Barta's bound for the XXZ model on a polyhedron of 8 triangles and 10 quadrilaterals

For 16 spins 1/2, H = Σ (−SᵢˣSⱼˣ − SᵢʸSⱼʸ + 0.5 SᵢᶻSⱼᶻ) over 32 bonds: the path 1–2–…–16, 1–4, 1–6, 2–7, 3–7, 3–10, 3–12, 3–13, 4–13, 5–16, 6–15, 7–10, 7–15, 8–15, 9–14, 11–14, 13–15, 13–16. Bound the lowest energy E with total Sᶻ = 0, and the step from E to the lowest energy with Sᶻ = 1.

Bounds are rounded outwards (lower ones down, upper ones up) unless marked “about”, and the stars' minima are rounded down. Errors and the step's range come from the printed bounds.

Every exchange element is −1/2, though the graph has odd loops, so E ≥ min Hψ/ψ for any ψ > 0 on the 12,870 configurations with 8 spins down. If a counts antiparallel bonds, ψ = 1 has Hψ/ψ = 4 − 0.75a. As a is at most 28 and averages 32×2×8×8/(16×15) = 256/15, −17 ≤ E ≤ −8.800.

Take ψ = tᵃ with t = 1.16. Exchanging an antiparallel bond's spins adds −½t^(the change in a) to the diagonal energy. The worst configuration at each a:
a | configurations | down spins of the worst | Hψ/ψ
28 | 2 | {1,3,5,7,9,11,13,15} | −3 − ½(8t⁻³ + 12t⁻⁴ + 8t⁻⁵) ≥ −10.781
25 | 16 | {1,3,5,7,8,9,11,13} | −2.25 − ½(t³ + 1 + t⁻¹ + 3t⁻² + 8t⁻³ + 6t⁻⁴ + 4t⁻⁵ + t⁻⁶) ≥ −10.454
24 | 44 | {1,5,7,8,10,12,13,14} | −2 − ½(4t⁻¹ + 12t⁻² + 8t⁻³) ≥ −10.746
23 | 96 | {1,3,5,7,8,10,13,14} | −1.75 − ½(2t + 2 + 7t⁻¹ + 5t⁻² + 3t⁻³ + 2t⁻⁴ + 2t⁻⁵) ≥ −10.775
22 | 324 | {3,4,6,7,9,11,13,15} | −1.5 − ½(8t + 4t⁻¹ + 4t⁻² + 2t⁻⁴ + 4t⁻⁵) ≥ −10.855
21 | 608 | {1,2,3,5,8,11,13,14} | −1.25 − ½(t³ + t² + 3t + 3 + 4t⁻¹ + 3t⁻² + 3t⁻³ + 2t⁻⁴ + t⁻⁵) ≥ −10.534
20 | 968 | {2,4,5,7,8,11,13,14} | −1 − ½(4t + 8 + 4t⁻¹ + 4t⁻²) ≥ −10.531
19 | 1552 | {2,3,5,6,8,9,12,13} | −0.75 − ½(t⁴ + t² + 3t + 7 + 5t⁻¹ + 2t⁻²) ≥ −10.467
18 | 2048 | {2,3,4,5,7,8,11,14} | −0.5 − ½(6t² + 4t + 6 + 2t⁻¹) ≥ −10.719
17 | 2008 | {3,4,6,7,9,10,13,15} | −0.25 − ½(t⁵ + 3t³ + 8t + 2 + 2t⁻¹ + t⁻²) ≥ −10.516
16 | 1786 | {3,4,6,7,10,13,14,15} | −½(8t³ + 8t) ≥ −10.884
15 | 1408 | {1,2,5,8,9,11,12,14} | 0.25 − ½(2t⁴ + 8t³ + 2t + 1 + 2t⁻¹) ≥ −10.327
14 | 964 | {2,3,4,5,7,8,10,11} | 0.5 − ½(2t⁶ + 2t⁴ + 4t³ + 2t² + 2t + 2) ≥ −10.375
13 | 624 | {2…7,9,10} | 0.75 − ½(2t⁶ + 2t⁵ + 3t⁴ + 2t³ + 2 + 2t⁻¹) ≥ −9.926
12 | 294 | {2,3,4,5,7,8,9,10} | 1 − ½(2t⁶ + 4t⁵ + 2t⁴ + 2t² + 2t) ≥ −9.954
11 | 80 | {1,2,3,4,6,7,9,10} | 1.25 − ½(2t⁶ + 2t⁵ + 2t⁴ + 2t³ + 2t + 1) ≥ −8.319
10 | 40 | {1,2,3,4,7,8,9,10} | 1.5 − ½(2t⁶ + 4t⁵ + 2t⁴ + 2t³) ≥ −8.509
9 | 8 | {1…7,10} | 1.75 − ½(4t⁶ + 2t⁵ + t⁴ + 2t³) ≥ −7.690
So E ≥ −10.884. Raising t worsens the row a = 16, and lowering it a = 22. Numerically, those values of a hold 5.3% and 11% of the true state's weight.

For comparison, a star of d bonds with Sᶻ = m has its lowest level at −Δ/4 − ½√((d+1)²/4 + (Δ² − 1)m²) if |m| ≤ (d − 1)/2, where Δ = 0.5 is the zz coupling. Its polarized states, at Δd/4, lie higher. H is half the sum of the stars of 3, 4 and 6 bonds around every site, with the minima −0.125 − 4/4, −0.125 − ½√(2.5² − 0.75×0.5²) and −0.125 − ½√(3.5² − 0.75×0.5²), so E ≥ ½(−8×1.125 − 4×1.357 − 4×1.862) = −10.938.

The eigenvector certifies −9.81151 ≤ E ≤ −9.81150. Barta's and Rayleigh's bounds, each optimized, with parameters counted after symmetry and errors relative to that upper end:
  tᵃ (1 parameter): −10.862 (11%) and −9.704 (1.1%)
  a factor per bond (5 parameters): −10.610 (8.1%) and −9.739 (0.74%)
  + pairs at distance 2 (15 parameters, 0.1 s): −10.260 (4.6%) and −9.796 (0.16%)
  + all pairs (19 parameters, 0.2 s): −10.165 (3.6%) and −9.8017 (0.10%)
Rayleigh's best t is about 1.213, and at its unrounded value Barta's bound is about −12.3.

With 7 spins down, such functions give [−9.932, −9.578]. So by them alone the step lies between −9.932 + 9.8017 = −0.1303 and −9.578 + 10.165 = 0.587, which doesn't even show its sign. That sector's eigenvector certifies [−9.58570, −9.58569], and the two eigenvectors narrow the difference to [0.2258, 0.22582].